Josephson array at offset charge 1/2 on the honeycomb lattice: moment bootstrap

On the infinite honeycomb lattice, each site has a phase θ and an integer charge n = −i∂/∂θ. A site has 3 neighbours. With ν = n − 1/2 and θ_ij = θ_i − θ_j,
H = ½ Σ ν_i² + 0.2 Σ_⟨ij⟩ ν_i ν_j − 0.2 Σ_⟨ij⟩ cos θ_ij.
Bound the ground-state energy per site, e.

Bounds and proved ranges are rounded outwards (lower ends down, upper ends up). Gaps come from the rounded bounds.

A first lower bound is an uncertainty relation. Let C + iS = 0.2 Σ_j exp i(θ − θ_j) around a site, so that C² + S² ≤ 0.36. For A = ν − i(5/4)S, A†A ≥ 0 reads ν² ≥ (5/4)C − (25/16)S². Using 2ν_i ν_j ≥ −ν_i² − ν_j², a site's energy is at least 0.2ν² − ½C ≥ (5/16)C² − ¼C − 0.1125, so e ≥ −0.1625. Using instead ν² ≥ 1/4 and C ≤ 0.6 gives −1/4.

Trial states give the upper bounds 0.026 from a mean-field product with ⟨n⟩ = 0.50 and |⟨exp iθ⟩| = 0.64; 0.008 from a product of clusters of 4 sites.

The bootstrap works with the moments of a large periodic lattice's ground state, which stays a ground state when averaged over the space group, complex conjugation, the global phase and (θ, ν) → (−θ, −ν). Let 1 be a neighbour of site 0, and average over the choices. Products are Weyl-ordered. Then
e = ½⟨ν²⟩ + 0.3⟨ν₀ν₁⟩ − 0.3⟨cos(θ₀ − θ₁)⟩.
Minimizing this under constraints that the ground state obeys gives a lower bound. For any operators O, the matrix ⟨O†O′⟩ is positive (positivity), and ⟨[H, O]⟩ = 0 (stationarity). As no O can lower the energy, the matrix G(O, O′) = ½⟨O†[H, O′] + O′†[H, O]⟩ is positive too (stability). For example,
G(ν, ν) = 0.3⟨cos(θ₀ − θ₁)⟩
G(exp(iθ), exp(iθ)) = 1/2

The first rung is positivity for the operators 1, ν₀, and ν_j and exp ±iθ_0j for the 3 neighbours j of site 0. Later rungs add stationarity and stability, which grow with the moments in use, and these groups of operators (not counting any that the first rung has):
phases (19 operators): exp iθ within three steps
far (51 operators): ν and exp iθ_ij on bonds with an end within two steps
two-step (18 operators): exp iθ_ik for two-step paths ijk that contain site 0
doubles (36 operators): exp 2iθ_ij on bonds with an end within one step, and exp ±i(θ_ji + θ_jk) for paths ijk that contain site 0
kicks (56 operators): exp iθ_i times 1, ν_i, ν_j or exp iθ_ij on the same bonds
currents (36 operators): ν_i exp ±iθ_ij there
integers: ⟨O†N(N − 1)O′⟩ is positive for phase factors O, as N = n₀ or n₀ + n_j is a whole number
Each dual certificate is checked in interval arithmetic. Its residual is controlled by a priori bounds from ⟨ν²⟩ ≤ 2.6, which holds because e is at most the energy of n = 0.

Each row keeps the earlier constraints. Where there was a choice, the first column shows the gap that each candidate would leave, and the best was taken. Gaps to 0.008 are relative to the best trial state's gain over the state n = 0, which is 0.2 − 0.008 = 0.192.
gap if added | added | moments | largest matrix | e ≥ | gap | seconds (other candidates excluded)
– | first rung | 7 | 11 | −0.101 | 57% | 0.01
phases 57%, far 51%, two-step 49%, doubles 44%, kicks 35%, currents 38%, integers 51%, stationarity 57%, stability 57% | kicks | 76 | 56 | −0.060 | 35% | 0.04
phases 35%, far 35%, two-step 35%, doubles 35%, currents 35%, integers 31%, stationarity 35%, stability 35% | integers | 125 | 56 | −0.051 | 31% | 0.07
phases 31%, far 29%, two-step 30%, doubles 31%, currents 28%, stationarity 30%, stability 31% | currents | 160 | 56 | −0.045 | 28% | 0.09
phases 27%, far 26%, two-step 27%, doubles 26%, stationarity 28%, stability 28% | far | 273 | 98 | −0.042 | 26% | 0.3
phases 26%, two-step 25%, doubles 24%, stationarity 26%, stability 26% | doubles | 357 | 134 | −0.038 | 24% | 0.5
phases 24%, two-step 23%, stationarity 24%, stability 24% | two-step | 589 | 152 | −0.037 | 23% | 0.9
phases 23%, stationarity 23%, stability 23% | stationarity | 589 | 152 | −0.036 | 23% | 1
phases 23%, stability 22% | stability | 2168 | 152 | −0.035 | 22% | 15
– | phases | 2248 | 152 | −0.035 | 22% | 16
The last rung has 78 stationarity equations. Its gap is 29% without integers, 24% without far, 24% without currents, 24% without doubles, 23% without two-step, 23% without stationarity, 23% without stability, 23% without kicks and still 22% without phases.

Some optimal moments of the first and last rungs follow. They are uncertified, and quantities at an optimum use their unrounded values. Extremizing a moment on the last rung, with the energy held below the best trial state's, proves a range for it. A dash marks a first-rung moment that isn't in e, or a range that wasn't calculated.
moment | first rung | last rung | proved range
⟨ν²⟩ | 0.14 | 0.30 | 0.25 to 0.53
⟨cos(θ₀ − θ₁)⟩ | 0.52 | 0.49 | 0.19 to 0.59
⟨ν₀ν₁⟩ | −0.05 | −0.13 | −0.35 to −0.01
⟨cos(2θ₀ − 2θ₁)⟩ | – | 0.039 | –
In all, −0.035 ≤ e ≤ 0.008.

With kicks, integers, currents, far and doubles added, at other Josephson couplings:
factor | e ≥ | trial state's e | ⟨ν²⟩
1/4 | 0.0442 | 0.0485 | 0.249 to 0.276
1/2 | 0.024 | 0.044 | 0.24 to 0.37
2 | −0.198 | −0.145 | 0.25 to 0.78
4 | −0.594 | −0.528 | 0.34 to 1.16